How much do the electrons of U⁴¹⁺ repel?

U⁴¹⁺ (antimony-like uranium) has 51 electrons and a fixed nucleus, with H = Σᵢ(−½∇ᵢ² − 92/rᵢ) + W (continuum, nonrelativistic, atomic units), where W sums 1/rᵢⱼ over 1275 pairs. Bound ⟨W⟩ and ⟨Σ1/rᵢ⟩ in an exact ground state, of energy E.

Bounds are rounded outwards (lower ones down, upper ones up). The gap and percentages come from the printed numbers.

The Hartree–Fock determinant [Kr] 4d¹⁰ 4f⁵ ⁶H° gives E ≤ −24681. So for any number t, a lower bound L on H + tW gives, in the ground state, t⟨W⟩ ≥ L − E ≥ L + 24681. Smearing the 51 electrons to Gaussians of width s lowers their repulsion, and their difference from a screening charge (charges q shaped like exp(−r²/a²)) has a positive Coulomb energy. Dropping that square gives Onsager's inequality W ≥ Σᵢu(rᵢ) − D, with u(r) = maxₛ[Σq erf(r/√(a² + s²))/r − 1/(√(2π)s)] and D = ΣΣqq′/√(π(a² + a′²)). That leaves independent electrons, whose lowest levels we add up. At t = 0, (q, a) = (1.7, 0.016), (5.7, 0.044), (15.7, 0.11), (27.8, 0.28) gives D ≤ 6176.63 (the unrounded sum of self-energies near 72.1, 295, 894, 1101 and cross terms near 234, 271, 190, 852, 631, 1637). At a few radii, with one term for each Gaussian and the smeared electron's self-energy last, adding the terms as rounded:

r | best s | u(r) | screened charge 92 − ru
0.01 | 0.011 | 91 + 140 + 160 + 112 − 36 = 467 | 87.3
0.02 | 0.014 | 69 + 131 + 158 + 112 − 28 = 442 | 83.2
0.05 | 0.023 | 33.6 + 96.4 + 147.8 + 110.5 − 17.3 = 371.0 | 73.5
0.1 | 0.036 | 17.0 + 56.3 + 122.2 + 106.6 − 11.1 = 291.0 | 62.9
0.2 | 0.064 | 8.5 + 28.5 + 76.4 + 93.9 − 6.2 = 201.1 | 51.8
0.5 | 0.16 | 3.40 + 11.40 + 31.39 + 54.02 − 2.49 = 97.72 | 43.1
1 | 0.41 | 1.70 + 5.70 + 15.69 + 27.68 − 0.97 = 49.80 | 42.2

Lower bounds on the filled levels of −½∇² − 92/r + u are 1s² −3782.29, 2s² −712.50, 2p⁶ −693.03, 3s² −226.61, 3p⁶ −216.95, 3d¹⁰ −198.62, 4s² −97.38, 4p⁶ −92.85, 4d¹⁰ −84.41, 4f⁵ −73.23, so E ≥ −18850.99 − 6176.63 ≥ −25028. That gap, 347 or 1.4% of the upper bound's size, gets divided by t, so t can't be small, while a large t distorts the atom.

The ground state's kinetic energy is |E| (virial theorem), so rescaling it gives the sharper 2|E| − t⟨W⟩ ≤ 2√(|E||L|). As |E| − √(|E||L|) grows with |E| here, 24681 may stand for |E|. The table shows both versions.

t | L | ⟨W⟩, plain | ⟨W⟩, rescaled
−1 | −31476 | ≤ 6795 | ≤ 6383
−0.95 | −31118 | ≤ 6776 | ≤ 6384
−0.7 | −29383 | ≤ 6718 | ≤ 6425
−0.5 | −28062 | ≤ 6762 | ≤ 6546
−0.3 | −26802 | ≤ 7070 | ≤ 6925
−0.15 | −25897 | ≤ 8107 | ≤ 8010
0.1 | −24469 | ≥ 2120 | ≥ 2124
0.2 | −23926 | ≥ 3775 | ≥ 3804
0.3 | −23400 | ≥ 4270 | ≥ 4326
0.5 | −22401 | ≥ 4560 | ≥ 4670
0.7 | −21492 | ≥ 4555 | ≥ 4713
1 | −20279 | ≥ 4402 | ≥ 4618

At t = −1, the repulsion is gone, and L = −92²(2/2 + 8/8 + 18/18 + 23/32). Hence ⟨W⟩ ≤ 2(24681 − √(24681 × 31476))/(−1) ≤ 6383.

At t = 0.7, with u and D multiplied by 1.7, (q, a) = (1.9, 0.017), (7.4, 0.053), (18.5, 0.15), (22, 0.48) gives 1.7D ≤ 8024.04 (the unrounded sum of self-energies near 144, 701, 1547, 684 and cross terms near 485, 447, 167, 1651, 647, 1552) and, per electron, the lower bounds 1s² −3568.93, 2s² −554.54, 2p⁶ −525.63, 3s² −120.15, 3p⁶ −107.37, 3d¹⁰ −82.87, 4s² −26.74, 4p⁶ −22.00, 4d¹⁰ −13.58, 5s² −7.28, 5p³ −6.00, so H + tW ≥ −13467.78 − 8024.04 ≥ −21492. Hence ⟨W⟩ ≥ 2(24681 − √(24681 × 21492))/0.7 ≥ 4713.

So 4713 ≤ ⟨W⟩ ≤ 6383, around the determinant's 5942. The width is 28% of that value and 4.8 times the energy gap, and rescaling removed 23% of the plain interval. The virial theorem also gives 92⟨Σ1/rᵢ⟩ = ⟨W⟩ + 2|E|, so ⟨Σ1/rᵢ⟩ is between (4713 + 49362)/92 ≥ 587 and (6383 + 50056)/92 ≤ 614. The determinant has 2 × 91.4 + 2 × 21.7 + 6 × 21.7 + 2 × 8.6 + 6 × 8.6 + 10 × 8.5 + 2 × 4.1 + 6 × 4.1 + 10 × 3.9 + 5 × 3.8 ≈ 601, subshell by subshell. The ratio of repulsion to nuclear attraction, ⟨W⟩/(⟨W⟩ + 2|E|), lies between 0.086 and 0.115.